Smearing bounds for a quantum plasma of two species

Point charges Z fill space on a rigid background of charge density −3/(4πr_s³), with Coulomb forces, in Hartree units. We bound the ground-state energy per particle, ε, at r_s = 0.03, 0.3, 4 and 15.

Species | Fixed share | Z | Mass | Statistics
A | 0.2 | 2 | 1 | Fermi, one flavour
B | 0.8 | 4 | 4 | Fermi, one flavour

Bounds are rounded outwards (lower ones down, upper ones up), and each species' trial energy is rounded up. Gaps come from the printed numbers.

Following Lieb and Narnhofer, smear each charge over a radius R, with a share Q(y) of it within yR. By Newton's theorem that lowers the repulsion, and with the self-energies Z²α/R added the electrostatic energy is positive. Here α = (1 + ∫₀¹Q²/y² dy)/2. The background costs ZβR²/(2r_s³) more, with β = ∫₀¹y² dQ. The best R = r_s∛(Zα/β) bounds the potential energy by −cZ^(5/3)/r_s, where c = (3/2)∛(α²β).

(a) The density ∝ y²(1 − y³)² has Q = (44/9)y⁵ − (55/9)y⁸ + (20/9)y¹¹, so Q²/y² = (1936/81)y⁸ − (4840/81)y¹¹ + (1595/27)y¹⁴ − (2200/81)y¹⁷ + (400/81)y²⁰. Then 2α = 1 + 1936/729 − 1210/243 + 319/81 − 1100/729 + 400/1701 = 6842/5103, and β = 220/63 − 44/9 + 220/117 = 44/91. So ∛(α/β) = 1.115 and c ≤ 0.9019.

(b) The density ∝ y(1 + y)(1 − y³) has Q = (70/51)y⁴ + (56/51)y⁵ − (40/51)y⁷ − (35/51)y⁸, so Q²/y² = (4900/2601)y⁶ + (7840/2601)y⁷ + (3136/2601)y⁸ − (5600/2601)y⁹ − (9380/2601)y¹⁰ − (3920/2601)y¹¹ + (1600/2601)y¹² + (2800/2601)y¹³ + (1225/2601)y¹⁴. Then 2α = 1 + 700/2601 + 980/2601 + 3136/23409 − 560/2601 − 9380/28611 − 980/7803 + 1600/33813 + 200/2601 + 245/7803 = 4240400/3347487, and β = 140/153 + 40/51 − 280/459 − 28/51 = 248/459. So ∛(α/β) = 1.054 and c ≤ 0.9011.

(c) The density ∝ y(1 + 2y²)(1 − y³) has Q = (63/55)y⁴ + (84/55)y⁶ − (36/55)y⁷ − (56/55)y⁹, so Q²/y² = (3969/3025)y⁶ + (10584/3025)y⁸ − (4536/3025)y⁹ + (7056/3025)y¹⁰ − (13104/3025)y¹¹ + (1296/3025)y¹² − (9408/3025)y¹³ + (4032/3025)y¹⁴ + (3136/3025)y¹⁶. Then 2α = 1 + 567/3025 + 1176/3025 − 2268/15125 + 7056/33275 − 1092/3025 + 1296/39325 − 672/3025 + 1344/15125 + 3136/51425 = 45518256/36768875, and β = 42/55 + 63/55 − 28/55 − 504/605 = 343/605. So ∛(α/β) = 1.030 and c ≤ 0.9017.

The uniform ball has α = β = 3/5 and c = 9/10, the best of these. Here ⟨Z^(5/3)⟩ = 0.2 × 3.17480 + 0.8 × 10.0794 = 8.69848, which one radius for all would raise to ∛(⟨Z²⟩²⟨Z⟩) = ∛(13.6² × 3.6) = 8.73226. Ideal Fermi seas bound the kinetic energy by (0.2 × 0.255377 + 0.8 × 0.160877)/r_s² = 0.179777/r_s². From above, fermions take the best of a Fermi sea and a polarized determinant of Gaussians on a bcc lattice. The species are either mixed but independent, or apart in neutral domains, and the table has each one's energy per particle.

r_s | 0.03 | 0.3 | 4 | 15
ε ≥, uniform balls of one radius | −62.3 | −24.20 | −1.954 | −0.5232
ε ≥, (a) | −61.8 | −24.16 | −1.951 | −0.5223
ε ≥, (b) | −61.6 | −24.13 | −1.949 | −0.5218
ε ≥, (c) | −61.7 | −24.15 | −1.950 | −0.5221
ε ≥, uniform balls with R ∝ ∛Z | −61.3 | −24.10 | −1.946 | −0.5212
A mixed | 254.4 (sea) | −0.09 (sea) | −0.253 (crystal) | −0.0789 (crystal)
B mixed | −7.7 (sea) | −20.34 (crystal) | −1.993 (crystal) | −0.5544 (crystal)
ε ≤, mixed | 44.8 | −16.29 | −1.645 | −0.4593
A apart | 1166.7 (sea) | 6.17 (sea) | −0.446 (crystal) | −0.1529 (crystal)
B apart | −0.5 (sea) | −20.98 (crystal) | −2.069 (crystal) | −0.5762 (crystal)
ε ≤, apart | 233.0 | −15.55 | −1.744 | −0.4915
best gap/(0.9⟨Z^(5/3)⟩/r_s) | 41% | 30% | 10% | 5.7%

With each species in its own neutral domain, the kinetic bound becomes 0.360205/r_s², so ε ≥ 139.2 at r_s = 0.03. That exceeds the upper bound, so there they don't separate in that way.